Choosing N-representability conditions beyond P, Q and G: 5 electrons in 5 orbitals of H₂N···Cl···N=CH₂ with Cl 1.96 Å from N2 and 2.42 Å from N5

The reacting complex H₂N···Cl···N=CH₂, with Cl 1.96 Å from N2 and 2.42 Å from N5, in a straight line. Bond lengths in Å: N2–H3 1.01. We keep 5 electrons in 5 localized ROHF/6-31G orbitals of the doublet, and freeze the other 36. Filled in the mean field: 1 = σ(N2–H3), 2 = σ(Cl–N2). Half filled: 3 = p(N5). Empty: 4 = σ*(Cl–N2), 5 = σ*(N2–H3).

H = Σ h_pq E_pq + ½ Σ (pq|rs)(E_pq E_rs − δ_qr E_ps), where E_pq = a_p†a_q + b_p†b_q, and a and b annihilate up and down electrons. Our bounds are for this finite model, defined by these rounded integrals, with h_pq = h_qp, (pq|rs) = (qp|rs) = (rs|pq) and all others zero. Repulsion integrals under 6 were replaced by their mean field. All energies are in millihartree.
h11 = −2554, h22 = −2082, h33 = −1054, h44 = −1704, h55 = −1476, h12 = −116, h13 = −2, h14 = 49, h15 = −212, h23 = −71, h24 = 261, h25 = −28, h34 = 147, h35 = −12, h45 = 44
(11|11) = 770, (11|22) = 407, (11|33) = 124, (11|44) = 439, (11|55) = 678, (22|22) = 513, (22|33) = 177, (22|44) = 495, (22|55) = 373, (33|33) = 621, (33|44) = 196, (33|55) = 120, (44|44) = 517, (44|55) = 403, (55|55) = 660
(12|12) = 24, (14|14) = 29, (15|15) = 170, (23|23) = 9, (24|24) = 158, (25|25) = 14, (34|34) = 17, (45|45) = 19
(11|15) = 55, (11|23) = 41, (11|24) = −151, (11|25) = 22, (11|34) = −48, (11|35) = 6, (22|12) = 30, (22|14) = −25, (22|15) = 80, (22|23) = 29, (22|24) = −23, (22|34) = −37, (33|15) = 7, (33|23) = −39, (33|24) = 34, (33|34) = 65, (33|35) = −6, (44|12) = 22, (44|14) = −18, (44|15) = 105, (44|23) = 29, (44|24) = −55, (44|25) = −6, (44|34) = −39, (44|45) = 6, (55|12) = −6, (55|23) = 36, (55|24) = −134, (55|25) = 19, (55|34) = −43, (55|35) = 6, (55|45) = 10
(12|14) = −25, (12|15) = 16, (12|25) = 10, (12|45) = −16, (14|15) = −7, (14|25) = −13, (14|45) = 20, (15|23) = 12, (15|24) = −58, (15|25) = −14, (15|34) = −15, (15|45) = 8, (23|24) = −23, (23|34) = −10, (24|34) = 22, (24|45) = −10, (25|45) = −14

How cheaply can we bound the energy E of the lowest doublet to within 0.15? The variational 2-RDM (two-electron reduced density matrix) lower bound, or bootstrap, is a semidefinite program. Its unknowns are the one- and two-body moments (expectation values), and it minimizes ⟨H⟩ under conditions that the true state meets. The moments that it finds, the minimizer, need not be those of any state. They can be taken real, and averaged over spin rotations. For an open shell, averaging over rotations makes the program smaller but the bound weaker. We start with the sum rules ⟨N⟩ = 5, ⟨E_pq N⟩ = 5⟨E_pq⟩ and ⟨S²⟩ = ¾, and with ⟨O†O⟩ ≥ 0 for every O that removes two electrons (the P condition), adds two (Q) or moves one (G). At each step we try further conditions, going on to larger ones, up to a limit, if none gains much. We shortlist them by their results, and from that list keep the cheapest that meets the target, or else the cheapest that gains at least two thirds as much as the best.

For orbital 1, say, α1 = a1†a1, β1 = b1†b1, α1′ = 1 − α1, n1 = E11, m1 = 2 − n1, q1 = n1 − 1, S1 is its spin, and z1, s1 and d1 project on zero, single and double occupation. A configuration lists the number of electrons in each orbital. The upper bound comes from a trial state, here the lowest doublet eigenvector, at −6920.224. Its main configurations, with their weights rounded down, are 22100 95.6%, 20120 2.7%, 02102 0.72%, 11111 0.24%, 21110 0.19%, 20210 0.10%. Numbers are computed in floating point unless they are called proved. Proved bounds are rounded outwards. Unproved energies and gains can be off by 1 in their last digit, as we round them so that they add up. Working uses the printed numbers, an expectation value given without working uses the unrounded moments, and a 0 may be a small number rounded.

Step 1. P, Q and G give −6922.606, which leaves a gap of 2.382. We show a few of the moments, rounded, in units of 10⁻⁴. We mostly pick ones that differ a lot from the trial state's, or that a test below depends on.
moment | meaning | trial state | minimizer
z1 | σ(N2–H3) empty | 78 | 91
n4n5 | electrons in σ*(Cl–N2) times electrons in σ*(N2–H3) | 41 | 103
S1·S3 | spin correlation of σ(N2–H3) and p(N5) | 0 | 42
S2·S3 | spin correlation of σ(Cl–N2) and p(N5) | −15 | −85
S3·S5 | spin correlation of p(N5) and σ*(N2–H3) | 0 | 42
E51² | a pair from σ(N2–H3) to σ*(N2–H3) | −1728 | −1799
E41E52 | electrons from σ(N2–H3) to σ*(Cl–N2) and from σ(Cl–N2) to σ*(N2–H3) | −37 | 88
Against the trial state, the minimizer changes the terms of H that move no electrons by +3.12. Among the others, it saves most on moving two electrons from σ(N2–H3) and σ(Cl–N2) to σ*(Cl–N2) and σ*(N2–H3) (−1.77), then a pair from σ(N2–H3) to σ*(N2–H3) (−1.21), then an electron from σ(Cl–N2) to σ*(Cl–N2) (−1.18).

To find the numbered tests, we scan thousands of simple inequalities at the minimizer, and pick a few that it breaks, favouring short ones with a large estimated gain. For contrast, we sometimes add one that it meets.

(1) An odd number of electrons in p(N5) leaves a net spin. With Y = q3 and T = 2 S1 − S3 + 2 S5, Y + 2Tz is odd, so its square is at least 1, and averaging over rotations gives 3Y² + 4T² ≥ 3.
⟨Y²⟩ = ⟨1 − s3⟩ = 10000 − 9970 = 30
⟨T²⟩ = ⟨3 s1 + ¾ s3 + 3 s5 − 4 S1·S3 + 8 S1·S5 − 4 S3·S5⟩ = 3(24) + ¾(9970) + 3(29) − 4(42) + 8(−18) − 4(42) = 7156.5
⟨3Y² + 4T² − 3⟩ = 3(30) + 4(7156.5) − 30000 = −1284, which is impossible. The trial state gives 244. Mixing in 1284/1528 ≈ 84% of the trial state would repair it, so alone it can close at most that much of the gap.

(2) The spin of p(N5) can couple to σ(N2–H3) only while that holds one electron, and S1·S3 is −¾ in a singlet and ¼ in a triplet. So S1·S3 ≤ ¼ s1.
⟨¼ s1 − S1·S3⟩ = ¼(24) − 42 = −36, which is impossible. The trial state gives 7.9. So alone it can close at most 36/43.9 ≈ 82% of the gap.

Erdahl's T1 condition is ⟨O†O + OO†⟩ ≥ 0 for any sum O of products of three annihilators. The three-body terms cancel. T2 is like T1, but for products of a creator followed by two annihilators. Braces limit O to some orbitals. Three sets in braces give the orbitals for each of O's three factors. The Brillouin conditions are ⟨[H, E_pq]⟩ = 0, which holds in any eigenstate.
A condition's cost is its number of Lagrange multipliers: one for an equation or inequality, and r(r + 1)/2 for each spin block with r rows, which makes 1000 for P, Q and G. Its least eigenvalue is that of its matrix at the current minimizer, in the moments' units, with a row for each distinct product of operators. Its gain is the rise in the bound when we add it and solve again.
To search for good orbitals for a type of condition, we estimate the gains of many choices, solve with up to three of the most promising, and list the best. Other candidates may just take the orbitals of a numbered test. In all we solve with 14 conditions, and list 8.
condition | cost | least eigenvalue | gain
(1) alone | 1 | – | 0.115
(2) alone | 1 | – | 0.061
T1 on {1,2} | 3 | 9594 | 0.000
Brillouin conditions | 10 | – | 0.000
(2) for every choice of orbitals | 20 | – | 0.170
(1) for every choice of orbitals | 30 | – | 0.115
T2 on {1,3} | 39 | −45 | 0.056
T1 on {5}{1,5}{2,3,4} | 51 | −56 | 0.403
Nothing comes from the Brillouin conditions, since P, Q and G are the same in any orbitals, so that no rotation of the minimizer can lower its energy. We keep T1 on {5}{1,5}{2,3,4}, and the gap falls to 1.979.

Step 2.
moment | meaning | trial state | minimizer
d4 | σ*(Cl–N2) doubly occupied | 296 | 324
m2n4 | holes in σ(Cl–N2) times electrons in σ*(Cl–N2) | 1219 | 1299
n4n5 | electrons in σ*(Cl–N2) times electrons in σ*(N2–H3) | 41 | 95
S3·S4 | spin correlation of p(N5) and σ*(Cl–N2) | −3 | 12
E51E42 | electrons from σ(N2–H3) to σ*(N2–H3) and from σ(Cl–N2) to σ*(Cl–N2) | 877 | 977

(3) This tests the amplitude for moving an electron from σ(Cl–N2) to σ*(Cl–N2) with the T2 operators u = b4†a2a4, v = b5†a2a5 and w = b3†a3a4, writing (u,v) for ⟨u†v + vu†⟩.
(u,u) = ⟨α2α4β4′ + α2′α4′β4⟩ = ⟨½ n4 − d4 + ⅔ S2·S4⟩ = ½(677) − 324 + ⅔(−1) ≈ 13.8
(v,v) = ⟨α2α5β5′ + α2′α5′β5⟩ = ⟨½ n5 − d5 + ⅔ S2·S5⟩ = ½(195) − 82 + ⅔(6) = 19.5
(w,w) = ⟨α3β3′α4 + α3′β3α4′⟩ = ⟨½ s3 + ⅔ S3·S4⟩ = ½(9975) + ⅔(12) = 4995.5
(u,v) = ⟨−a4†b5†b4a5⟩ = ⟨⅔ S4·S5⟩ = ⅔(−13) ≈ −8.7
(u,w) = ⟨−a3†b4†b3a2⟩ = ⟨−⅙ E42 − ⅙ E42q3 − ⅓ E32E43⟩ = −⅙(−180) − ⅙(−5) − ⅓(1229) ≈ −379
(v,w) = 0
For O = 15u + 5v + w, (O,O) = 225(13.8) + 25(19.5) + 4995.5 + 150(−8.7) + 30(−379) + 10(0) = −4087, which is impossible. The trial state gives 3282. So alone it can close at most 4087/7369 ≈ 55% of the gap.

(4) This tests the amplitude for moving two electrons from σ(N2–H3) and σ*(Cl–N2) to σ(Cl–N2) and σ*(N2–H3) with the T2 operators u = E52a4, v = E54a2 and w = E12a2.
(u,u) = ⟨n4 − ½ m2n4 + ½ m2n5 − ½ n4n5 − 2 S2·S5⟩ = 677 − ½(1299) + ½(77) − ½(95) − 2(6) = 6.5
(v,v) = ⟨n4 − ½ m2n4 + ½ m2n5 − ½ n4n5 − 2 S4·S5⟩ = 677 − ½(1299) + ½(77) − ½(95) − 2(−13) = 44.5
(w,w) = ⟨½ m1 + z2 − ½ m1m2⟩ = ½(203) + 317 − ½(80) = 378.5
(u,v) = ⟨−½ n4 + ¼ m2n4 − ¼ m2n5 + ¼ n4n5 − S2·S4 + S2·S5 + S4·S5⟩ = −½(677) + ¼(1299) − ¼(77) + ¼(95) − (−1) + 6 + (−13) = −15.25
(u,w) = ⟨−½ E21E54 − ½ E51E24⟩ = −½(237) − ½(−258) = 10.5
(v,w) = ⟨½ E21E54⟩ = ½(237) = 118.5
For O = 3u + 3v − w, (O,O) = 9(6.5) + 9(44.5) + 378.5 + 18(−15.25) − 6(10.5) − 6(118.5) = −211, which is impossible. The trial state gives 272.

T2′ extends T2 by letting each of its two squares add its own single annihilators, on any of the same orbitals, to O. We can ask that a few orbitals have a positive reduced density matrix, with only the electron numbers and spins that the other orbitals can complete. Its higher moments are new unknowns, shared with any other condition on those orbitals. A density matrix has a row for each allowed state. Higher moments are chosen to make the least eigenvalue as large as possible, even where kept conditions share them.
We solve with 26 conditions, and list 12.
condition | cost | least eigenvalue | gain
(3) alone | 1 | – | 0.091
T1 on {1,2} | 3 | 9585 | 0.000
(3) with any coefficients | 6 | −16 | 0.093
Brillouin conditions | 10 | – | 0.035
density matrix of {1,4} | 15 | −1.2 | 0.013
(2) for every choice of orbitals | 20 | – | 0.003
T2 on {1,5}†{2}{2,4} | 24 | −14 | 0.123
T1 on {2,3,4} | 37 | −53 | 0.340
T2 on {3,5} | 39 | −1.3 | 0.001
T1 on {2}{4,5}{1,2,5} | 51 | −16 | 0.214
T2′ on {1,4} | 81 | −3.9 | 0.011
T2 on {2,4,5}†{4}{1,2} | 99 | −18 | 0.099
The last addition has raised the gain of the Brillouin conditions from 0.000 to 0.035. We keep T1 on {2,3,4}, and the gap falls to 1.639.

Step 3. The unit is now 10⁻⁵.
moment | meaning | trial state | minimizer
m1m2 | holes in σ(N2–H3) times holes in σ(Cl–N2) | 429 | 769
m1n4 | holes in σ(N2–H3) times electrons in σ*(Cl–N2) | 535 | 1061
n4n5 | electrons in σ*(Cl–N2) times electrons in σ*(N2–H3) | 406 | 884
E53m3 | an electron from p(N5) to σ*(N2–H3), times holes in p(N5) | 29 | −302
E41E52 | electrons from σ(N2–H3) to σ*(Cl–N2) and from σ(Cl–N2) to σ*(N2–H3) | −372 | 420

(5) This tests the amplitude for moving an electron from p(N5) to σ*(N2–H3) with the T2′ operators u = E31a5, v = E35a1 and w = q3a1.
(u,u) = ⟨½ m1 + ½ n5 + ½ m1q3 − ½ m1n5 − ½ q3n5 − 2 S1·S3⟩ = 166
(v,v) = ⟨½ m1 + ½ n5 + ½ m1q3 − ½ m1n5 − ½ q3n5 − 2 S3·S5⟩ = 160
(w,w) = ⟨1 − s3⟩ = 243
(u,v) = ⟨−¼ m1 − ¼ n5 − ¼ m1q3 + ¼ m1n5 + ¼ q3n5 + S1·S3 − S1·S5 + S3·S5⟩ = 105
(u,w) = ⟨−½ E53 + ½ E53m3 + ½ E51E13⟩ = −184
(v,w) = ⟨E53 − E53m3 − ½ E53m1⟩ = 296
For O = u − v + w, (O,O) = 166 + 160 + 243 − 2(105) + 2(−184) − 2(296) = −601, which is impossible. The trial state gives 456. So alone it can close at most 601/1057 ≈ 57% of the gap.

(6) X = m1 − n5, or 2 less the electrons in σ(N2–H3) and σ*(N2–H3), takes integer values, so X² ≥ X.
⟨X⟩ = ⟨m1 − n5⟩ = 2066 − 1949 = 117
⟨X²⟩ = ⟨m1 + n5 + 2 z1 + 2 d5 − 2 m1n5⟩ = 2066 + 1949 + 2(881) + 2(822) − 2(3628) = 165
⟨½X(X − 1)⟩ = ½(165) − ½(117) = 24, so it holds. The trial state gives 61.

(7) This tests the amplitude for moving two electrons from σ(Cl–N2) and σ*(Cl–N2) to σ(N2–H3) and σ*(N2–H3) with the T2 operators u = b2†a1a5, v = b5†a4a5 and w = b1†a2a5.
(u,u) = ⟨α1β2′α5 + α1′β2α5′⟩ = ⟨½ m1 − ¼ m1m2 − ¼ m1n5 + ¼ m2n5 + ⅓ S1·S2 + ⅓ S1·S5 + ⅓ S2·S5⟩ = 44
(v,v) = ⟨α4α5β5′ + α4′α5′β5⟩ = ⟨½ n5 − d5 + ⅔ S4·S5⟩ = 60
(w,w) = ⟨β1′α2α5 + β1α2′α5′⟩ = ⟨½ m2 − ¼ m1m2 + ¼ m1n5 − ¼ m2n5 + ⅓ S1·S2 + ⅓ S1·S5 + ⅓ S2·S5⟩ = 3779
(u,v) = ⟨−a1†b5†b2a4⟩ = ⟨−⅙ E12E54 − ⅓ E52E14⟩ = −89
(u,w) = ⟨−a2†b2†b1a1⟩ = ⟨−½ E21²⟩ = −526
(v,w) = ⟨−a2†b5†b1a4⟩ = ⟨−⅙ E21E54 − ⅓ E51E24⟩ = 421
For O = 11u + 6v + w, (O,O) = 121(44) + 36(60) + 3779 + 132(−89) + 22(−526) + 12(421) = −7005, which is impossible. The trial state gives 3976.

We solve with 21 conditions, and list 12.
condition | cost | least eigenvalue | gain
(5) alone | 1 | – | 0.023
(6) alone | 1 | – | 0.000
(7) with any coefficients | 6 | −45 | 0.067
Brillouin conditions | 10 | – | 0.037
T1 on {1,4,5} | 37 | −53 | 0.117
T2′ on {3,5} | 81 | −67 | 0.008
T1 on {1,5}{2,5}{1,4,5} | 101 | −97 | 0.216
density matrix of {1,2,5} | 103 | −7.1 | 0.288
density matrix of {1,3,5} | 103 | −17 | 0.059
T1 on {1,2,4,5} | 220 | −120 | 0.748
T2′ on {1,2,5}†{5}{1,4} | 231 | −53 | 0.068
density matrices of {1,2,5}, {1,3,5} and {1,4,5} | 309 | −18 | 0.557
We keep T1 on {1,2,4,5}, and the gap falls to 0.891.

Step 4.
moment | meaning | trial state | minimizer
d5 | σ*(N2–H3) doubly occupied | 782 | 809
n4 | electrons in σ*(Cl–N2) | 6503 | 6691
m1m2 | holes in σ(N2–H3) times holes in σ(Cl–N2) | 429 | 595
E34E53 | electrons from σ*(Cl–N2) to p(N5) and from p(N5) to σ*(N2–H3) | 36 | −1287
E41E52 | electrons from σ(N2–H3) to σ*(Cl–N2) and from σ(Cl–N2) to σ*(N2–H3) | −372 | 129
Against the trial state, the minimizer changes the terms of H that move no electrons by +1.56. Among the others, it saves most on moving two electrons from σ(N2–H3) and σ(Cl–N2) to σ*(Cl–N2) and σ*(N2–H3) (−0.43), then a pair from σ(Cl–N2) to σ*(Cl–N2) (−0.37), then a pair from σ(N2–H3) to σ*(N2–H3) (−0.26).

(8) This tests the amplitude for moving an electron from σ*(Cl–N2) to σ*(N2–H3) with the T2 operators u = b5†b3a5, v = b1†a1b3, w = a4†a3a5 and x = b5†a3b4.
(u,u) = ⟨β3α5β5′ + β3′α5′β5⟩ = ⟨½ n5 − d5 − ⅔ S3·S5⟩ = 130
(v,v) = ⟨α1β1′β3 + α1′β1β3′⟩ = ⟨½ m1 − z1 − ⅔ S1·S3⟩ = 142
(w,w) = ⟨α3α4′α5 + α3′α4α5′⟩ = ⟨¼ n4 + ¼ n5 − ¼ q3n4 + ¼ q3n5 − ¼ n4n5 − ⅓ S3·S4 + ⅓ S3·S5 − ⅓ S4·S5⟩ = 2096
(x,x) = ⟨α3β4β5′ + α3′β4′β5⟩ = ⟨¼ n4 + ¼ n5 + ¼ q3n4 − ¼ q3n5 − ¼ n4n5 − ⅓ S3·S4 + ⅓ S3·S5 − ⅓ S4·S5⟩ = 2048
(u,v) = ⟨a1†b5†b1a5⟩ = ⟨−⅔ S1·S5⟩ = 105
(u,w) = ⟨a3†b5†b3a4⟩ = ⟨⅙ E54 + ⅙ E54q3 + ⅓ E34E53⟩ = −451
(u,x) = ⟨−a5†b3†b4a3⟩ = ⟨−⅙ E54 − ⅙ E54q3 − ⅓ E34E53⟩ = 451
(v,w) = 0
(v,x) = 0
(w,x) = ⟨a5†b5†b4a4⟩ = ⟨½ E54²⟩ = 300
For O = 6u − 3v + w − x, (O,O) = 36(130) + 9(142) + 2096 + 2048 − 36(105) + 12(−451) − 12(451) − 6(0) + 6(0) − 2(300) = −5102, which is impossible. The trial state gives 6448.

(9) The spin of σ*(N2–H3) can't pair fully with σ(N2–H3) and σ*(Cl–N2) at once. They have spin j ≤ 1, and its product with a spin ½ is at least −(j + 1)/2. So S5·(S1 + S4) ≥ −s5.
⟨s5 + S1·S5 + S4·S5⟩ = 286 + (−158) + (−144) = −16, which is impossible. The trial state gives 11.9. So alone it can close at most 16/27.9 ≈ 57% of the gap.

We solve with 30 conditions, and list 12. From a long list like this one we also drop some at random, but never the best of all.
condition | cost | least eigenvalue | gain
(9) alone | 1 | – | 0.009
density matrix of {1,4,5} | 103 | −1.4 | 0.053
(8) for every choice of orbitals | 120 | – | 0.007
T2 on {1,4,5}†{3}{1,4,5} | 216 | −363 | 0.027
density matrices of {1,3,5}, {1,4,5} and {2,3,4} | 309 | −14 | 0.143
density matrices of {1,2,5}, {1,3,5} and {1,4,5} | 309 | −14 | 0.131
T2′ on {3}†{1,2,4}{2,4,5} | 321 | −282 | 0.024
density matrices of {1,2,5}, {1,3,5}, {1,4,5} and {2,3,4} | 412 | −14 | 0.167
T2′ on {2,3,4} | 606 | −30 | 0.029
T2′ on {1,2,4,5}†{1,5}{4,5} | 744 | −19 | 0.042
all of T1 | 875 | −427 | 0.603
T2′ on {1,2,4,5}†{2,4}{1,2,4,5} | 1806 | −40 | 0.184
We keep all of T1, and the gap falls to 0.288.

Step 5. The unit is now 10⁻⁴.
moment | meaning | trial state | minimizer
m1 | holes in σ(N2–H3) | 189 | 194
S1·S3 | spin correlation of σ(N2–H3) and p(N5) | 0 | 1
S3·S5 | spin correlation of p(N5) and σ*(N2–H3) | 0 | 1
E42² | a pair from σ(Cl–N2) to σ*(Cl–N2) | −3301 | −3315
E51E42 | electrons from σ(N2–H3) to σ*(N2–H3) and from σ(Cl–N2) to σ*(Cl–N2) | 877 | 901

We solve with 11 conditions, and list 7.
condition | cost | least eigenvalue | gain
Brillouin conditions | 10 | – | 0.000
density matrix of {1,2,5} | 103 | −0.03 | 0.001
density matrices of {1,2,3}, {1,2,4}, {1,2,5} and {1,3,4} | 412 | −0.08 | 0.009
T2′ on {2,4,5}†{3}{2,3,4,5} | 480 | −0.15 | 0.000
T2′ on {1,2,4,5}†{2,4}{1,2,4,5} | 1806 | −0.14 | 0.000
T2′ on {3,4,5}†{1,2,4}{1,2,3,4,5} | 3079 | −4.1 | 0.114
T2 on {1,2,3,4,5}†{1,3,4}{2,4,5} | 4475 | −2.9 | 0.043
The last addition has cut the gain of T2′ on {1,2,4,5}†{2,4}{1,2,4,5} from 0.184 to 0.000. We keep T2′ on {3,4,5}†{1,2,4}{1,2,3,4,5}, and the gap falls to 0.174.

Step 6. The unit is now 10⁻⁵.
moment | meaning | trial state | minimizer
q3 | excess electrons in p(N5) | 2 | −8
S2·S3 | spin correlation of σ(Cl–N2) and p(N5) | −147 | −186
S3·S5 | spin correlation of p(N5) and σ*(N2–H3) | −2 | 18
E42² | a pair from σ(Cl–N2) to σ*(Cl–N2) | −33007 | −33079
E51E42 | electrons from σ(N2–H3) to σ*(N2–H3) and from σ(Cl–N2) to σ*(Cl–N2) | 8766 | 8932

We solve with 6 conditions, and list 4.
condition | cost | least eigenvalue | gain
Brillouin conditions | 10 | – | 0.000
density matrix of {1,2,3,5} | 750 | −0.73 | 0.035
T2 on {1,2,3,4,5}†{1,3,4}{2,4,5} | 4475 | −2.7 | 0.001
T2′ on {1,2,4,5}†{2,3,5}{1,2,3,4} | 4761 | −16 | 0.015
We keep the density matrix of {1,2,3,5}, and the gap falls to 0.139.

These six additions cost 5012, and meet the target. Leaving out each addition in turn would lose 0.000, 0.000, 0.000, 0.145, 0.114 and 0.035. So T1 on {1,2,4,5}, the costliest that the target can spare, could now be dropped, which would save 220 and leave a gap of 0.139. For comparison, P, Q and G would leave 0.288 with all of T1 at a cost of 875, or 0.042 with all of T2′ at a cost of 10455.

For the member of the multiplet with Sz = S, which S₊ annihilates, instead of the average over rotations, P, Q and G alone would cost 2795 and leave an energy gap of 1.531.

For the conditions that we kept, the Lagrange multipliers write H as a constant plus terms with nonnegative expectation values (a sum-of-squares certificate, too long to print). Rounding them and the trial state, checking in exact arithmetic and rounding the result outwards proves −6920.363 ≤ E ≤ −6920.224.
Evaluating the certificate in the trial state shows where the remaining gap is, rounded so as to add up: 0.010 in P, 0.009 in Q, 0.059 in G, 0.023 in all of T1, 0.032 in T2′ on {3,4,5}†{1,2,4}{1,2,3,4,5} and 0.006 in the density matrix of {1,2,3,5}. The other conditions have under 0.001 each.